A lower bound worked in full for dinitrogen trioxide (N₂O₃) with N2–O3 at 2.4 Å, (4e, 4o)

The model geometry is planar Cs, with these bond lengths in Å: N1–O1 1.16; N1–N2 1.65; N2–O2 1.18; N2–O3 1.18. Angles: O2–N2–N1 112°, O3–N2–N1 114°, O1–N1–N2 109°. Dihedral: O2–N2–N1–O1 0°. From there N2–O3 is set to 2.4 Å, the pieces moving rigidly. H is the Coulomb Hamiltonian of 4 electrons in the 4 natural orbitals of a ¹A′ CASSCF/cc-pVDZ solution, with 17 inner orbitals (15 a′, 2 a″) kept full.

Orbitals (Cs labels; main atomic weights):
1 (a′): σ(N2–O3); O3 2p 52%, N1 2p 17%, O2 2p 13%
2 (a″): mixed π; O3 2p 52%, N2 2p 26%
3 (a″): π*(N2–O2, N2–O3); O3 2p 48%, N2 2p 29%
4 (a′): mixed; O3 2p 47%, N1 2p 18%, N2 2p 11%

With E_pq = Σ_σ a†_pσ a_qσ, and leaving out the constant energy of the nuclei and inner orbitals, H = Σ h_pq E_pq + ½ Σ (pq|rs)(E_pq E_rs − δ_qr E_ps). The integrals below, rounded to whole millihartrees (mEh), define this finite model, whose lower bounds say nothing about the continuum. Those not related to them by permutation symmetry are zero.
h₁₁ = −1480, h₂₂ = −1463, h₃₃ = −1437, h₄₄ = −1427, h₁₄ = 308, h₂₃ = 300
(11|11) = 400, (22|22) = 429, (33|33) = 433, (44|44) = 412, (11|22) = 372, (11|33) = 372, (11|44) = 404, (22|33) = 431, (22|44) = 378, (33|44) = 379
(12|12) = 14, (13|13) = 13, (14|14) = 223, (23|23) = 243, (24|24) = 14, (34|34) = 15
(11|14) = −104, (11|23) = −87, (12|13) = −8, (12|24) = −7, (12|34) = 14, (13|24) = 13, (13|34) = −7, (14|22) = −100, (14|23) = 190, (14|33) = −93, (14|44) = −100, (22|23) = −81, (23|33) = −72, (23|44) = −83, (24|34) = −6

Enclose its lowest singlet energy E by a trial state and a certificate short enough to check.

Energy bounds are rounded outwards (lower ones down, upper ones up), and floors on eigenvalues and the certificate's constant are rounded down. Gaps come from the printed energies.

The determinant Φ with occupations |2200⟩ has E₀ = 2h₁₁ + 2h₂₂ + (11|11) + (22|22) + 4(11|22) − 2(12|12) = −3597. These orthogonal functions have its spin:
E₄₂²Φ/2, with coupling to Φ (24|24) = 14, lies −2h₂₂ + 2h₄₄ − (22|22) + (44|44) − 4(11|22) + 4(11|44) + 2(12|12) − 2(14|14) = −235 above it
E₃₁E₄₂Φ, with squared norm 4 and coupling to Φ 4(13|24) − 2(14|23) = −328
E₃₁²E₄₂²Φ/4, with coupling to Φ 0
E₃₂²Φ/2, with coupling to Φ (23|23) = 243
E₄₁²Φ/2, with coupling to Φ (14|14) = 223
On Φ and these, H − E₀ has the lower triangle [0; 14, −235; −328, 24, −378; 0, 13, −328, 200; 243, 15, −408, 223, 58; 223, 14, −408, 243, 0, 142]. The coefficients 1, 0.08, −0.23, 0.65, −1.08, −0.9 give E ≤ −3597 − 1402.5646/3.6169 ≤ −3984.78. Full CI, which is numerically exact, gives E ≤ −3999.425, so the correlation energy E₀ − E is 402.425 mEh.

On 4 electrons, H is a sum over pairs of K = (h + h′)/3 + v, where h and h′ act on the pair's two electrons and v is their repulsion. A singlet has on average 3 singlet and 3 triplet pairs. Each costs at least K's lowest eigenvalue for its spin (the D condition). The normalized pair 11 has 2×(−1480)/3 + 400 = −586.7, and 12 has (−1480 − 1463)/3 + 372 ± 14. Here are K's blocks, as rounded lower triangles, each with a floor on its eigenvalues that was proved by exact elimination.
Singlet 11, 14, 22, 23, 33, 44: [−586.7; −1.9, −342.0; 14.0, −9.9, −546.3; −11.3, 27.0, 26.9, −292.7; 13.0, −9.9, 243.0, 39.6, −525.0; 223.0, 3.8, 14.0, −8.5, 15.0, −539.3] ≥ −787.5
Singlet 12, 13, 24, 34: [−595.0; 5.0, −587.3; −4.3, 204.0, −571.3; 203.0, 2.7, 11.0, −560.7] ≥ −791.4
Triplet 12, 13, 24, 34: [−623.0; 21.0, −613.3; −9.7, −176.0, −599.3; −177.0, −16.7, 23.0, −590.7] ≥ −792.5
Triplet 14, 23: [−788.0; 1.0, −778.7] ≥ −788.2
So E ≥ −3×791.4 − 3×792.5 = −4751.7, a gap of 187% of the correlation energy.

Holes give the Q condition. The full shell has the Fock elements F₁₁ = −1480 + 400 + 2×372 − 14 + 2×372 − 13 + 2×404 − 223 = 966, F₂₂ = −1463 + 429 + 2×372 − 14 + 2×431 − 243 + 2×378 − 14 = 1057, F₃₃ = −1437 + 433 + 2×372 − 13 + 2×431 − 243 + 2×379 − 15 = 1089, F₄₄ = −1427 + 412 + 2×404 − 223 + 2×378 − 14 + 2×379 − 15 = 1055, F₁₄ = −268 and F₂₃ = −179, and the energy tr(h + F) = −1640. Its 4 holes have −F for h and the same repulsion, and form 3 singlet and 3 triplet pairs.
Singlet 11, 14, 22, 23, 33, 44: [−244.0; −20.7, −46.7; 14.0, −9.9, −275.7; −11.3, 27.0, −30.2, −41.3; 13.0, −9.9, 243.0, −17.4, −293.0; 223.0, −15.1, 14.0, −8.5, 15.0, −291.3] ≥ −527.7
Singlet 12, 13, 24, 34: [−288.3; −35.3, −300.0; −17.7, 204.0, −312.0; 203.0, −10.7, −29.3, −320.7] ≥ −527.3
Triplet 12, 13, 24, 34: [−316.3; −19.3, −326.0; 3.7, −176.0, −340.0; −177.0, −3.3, −17.3, −350.7] ≥ −528.5
Triplet 14, 23: [−492.7; 1.0, −527.3] ≥ −527.4
So E ≥ −1640 − 3×527.7 − 3×528.5 = −4808.6, a gap of 201%.

Subtracting squares first does better. Let γ_pq = ⟨E_pq⟩ and Γ_pq,rs = Σ_στ ⟨a†_pσ a†_qτ a_sτ a_rσ⟩ = Γ_qp,sr = Γ_rs,pq in a real state, so that ⟨H⟩ = Σ h_pq γ_pq + ½ Σ (pr|qs) Γ_pq,rs. ‖B‖² is ⟨B†B⟩ summed over any spin components, and P†_pq = a†_p↑a†_q↓ + a†_q↑a†_p↓ (one term if p = q).
s₁ = ‖E₁₄ + 0.81E₂₃ + 0.75E₃₂ + 0.75E₄₁‖² = 0.5625γ₁₁ + 0.5625γ₂₂ + 0.6561γ₃₃ + γ₄₄ + 1.5625Γ₁₄,₄₁ + 1.2186Γ₂₃,₃₂ + 1.5Γ₁₁,₄₄ + 2.715Γ₁₂,₄₃ + 2.745Γ₁₃,₄₂ + 1.215Γ₂₂,₃₃
s₂ = ‖P†₂₃ − 0.94P†₃₃ − 0.88P†₂₂ + 0.43P†₁₄‖² = 4.0278 − 0.1849γ₁₁ − 1.7744γ₂₂ − 1.8836γ₃₃ − 0.1849γ₄₄ + 3.64γ₂₃ + 0.1849Γ₁₄,₁₄ + 0.1849Γ₁₄,₄₁ + 0.3872Γ₂₂,₂₂ + Γ₂₃,₂₃ + Γ₂₃,₃₂ + 0.4418Γ₃₃,₃₃ − 0.7568Γ₁₄,₂₂ + 0.86Γ₁₄,₂₃ + 0.86Γ₁₄,₃₂ − 0.8084Γ₁₄,₃₃ − 1.76Γ₂₂,₂₃ + 0.8272Γ₂₂,₃₃ − 1.88Γ₂₃,₃₃
s₃ = ‖P†₁₄ − 0.96P†₁₁ − 0.89P†₄₄‖² = 3.7137 − 1.9216γ₁₁ − 1.7921γ₄₄ + 3.7γ₁₄ + 0.4608Γ₁₁,₁₁ + Γ₁₄,₁₄ + Γ₁₄,₄₁ + 0.39605Γ₄₄,₄₄ − 1.92Γ₁₁,₁₄ + 0.8544Γ₁₁,₄₄ − 1.78Γ₁₄,₄₄
s₄ = ‖E₂₃ − 0.86E₁₄ + 0.53E₃₂ − 0.46E₄₁‖² = 0.2116γ₁₁ + 0.2809γ₂₂ + γ₃₃ + 0.7396γ₄₄ + 0.9512Γ₁₄,₄₁ + 1.2809Γ₂₃,₃₂ + 0.7912Γ₁₁,₄₄ − 1.8316Γ₁₂,₄₃ − 2.2076Γ₁₃,₄₂ + 1.06Γ₂₂,₃₃

In ⟨H⟩ − 129.3s₁ − 30.9s₂ − 16.2s₃ − 0.7s₄, these coefficients change:
constant: −4.0278×30.9 − 3.7137×16.2 ≥ −184.63
γ₁₁: −1480 − 0.5625×129.3 + 0.1849×30.9 + 1.9216×16.2 − 0.2116×0.7 ≈ −1516.04
γ₂₂: −1463 − 0.5625×129.3 + 1.7744×30.9 − 0.2809×0.7 ≈ −1481.1
γ₃₃: −1437 − 0.6561×129.3 + 1.8836×30.9 − 0.7 ≈ −1464.33
γ₄₄: −1427 − 129.3 + 0.1849×30.9 + 1.7921×16.2 − 0.7396×0.7 ≈ −1522.07
γ₁₄: 616 − 3.7×16.2 = 556.06
γ₂₃: 600 − 3.64×30.9 ≈ 487.52
Γ₁₁,₁₁: 200 − 0.4608×16.2 ≈ 192.54
Γ₁₄,₁₄: 404 − 0.1849×30.9 − 16.2 ≈ 382.09
Γ₁₄,₄₁: 223 − 1.5625×129.3 − 0.1849×30.9 − 16.2 − 0.9512×0.7 ≈ −1.61
Γ₂₂,₂₂: 214.5 − 0.3872×30.9 ≈ 202.54
Γ₂₃,₂₃: 431 − 30.9 = 400.1
Γ₂₃,₃₂: 243 − 1.2186×129.3 − 30.9 − 1.2809×0.7 ≈ 53.64
Γ₃₃,₃₃: 216.5 − 0.4418×30.9 ≈ 202.85
Γ₄₄,₄₄: 206 − 0.39605×16.2 ≈ 199.58
Γ₁₁,₁₄: −208 + 1.92×16.2 ≈ −176.9
Γ₁₁,₄₄: 223 − 1.5×129.3 − 0.8544×16.2 − 0.7912×0.7 ≈ 14.65
Γ₁₂,₄₃: 380 − 2.715×129.3 + 1.8316×0.7 ≈ 30.23
Γ₁₃,₄₂: 380 − 2.745×129.3 + 2.2076×0.7 ≈ 26.62
Γ₁₄,₂₂: −14 + 0.7568×30.9 ≈ 9.39
Γ₁₄,₂₃: 28 − 0.86×30.9 ≈ 1.43
Γ₁₄,₃₂: 26 − 0.86×30.9 ≈ −0.57
Γ₁₄,₃₃: −14 + 0.8084×30.9 ≈ 10.98
Γ₁₄,₄₄: −200 + 1.78×16.2 ≈ −171.16
Γ₂₂,₂₃: −162 + 1.76×30.9 ≈ −107.62
Γ₂₂,₃₃: 243 − 1.215×129.3 − 0.8272×30.9 − 1.06×0.7 ≈ 59.6
Γ₂₃,₃₃: −144 + 1.88×30.9 ≈ −85.91
Sharing each, unrounded, among its equal moments gives new integrals, and a new K.
Singlet 11, 14, 22, 23, 33, 44: [−625.62; 5.98, −632.23; 14.00, 6.64, −582.33; −11.31, 0.43, 38.81, −528.07; 13.00, 7.76, 59.60, 54.16, −570.52; 14.65, 10.03, 14.00, −8.49, 15.00, −615.55] ≥ −637.54
Singlet 12, 13, 24, 34: [−613.04; −13.75, −608.46; −14.32, 27.31, −609.06; 28.12, −7.32, −7.75, −601.47] ≥ −637.53
Triplet 12, 13, 24, 34: [−641.04; 2.25, −634.46; 0.32, 0.69, −637.06; −2.12, −6.68, 4.25, −631.47] ≥ −642.15
Triplet 14, 23: [−629.01; 1.00, −635.35] ≥ −635.51
So E ≥ −184.63 − 3×637.54 − 3×642.15 = −4023.70, a gap of 6.0%, and with the short trial state −4023.70 ≤ E ≤ −3984.78.

What each square buys, with the weights optimized afresh each time:
square | E ≥ with those up to it | E ≥ with all but it
s₁ | −4108.0 | −4726
s₂ | −4064.4 | −4108.0
s₃ | −4024.0 | −4061.5
s₄ | −4023.6 | −4024.0

A semidefinite program over all squares of aa, a†a† and a†a (DQG) certifies −4001.62 (a gap of 0.55%, in 0.02 s). Adding T1 and T2′, the sums of two squares of cubic operators whose three-electron terms cancel, gives −3999.549 (a gap of 0.031%, in 0.06 s).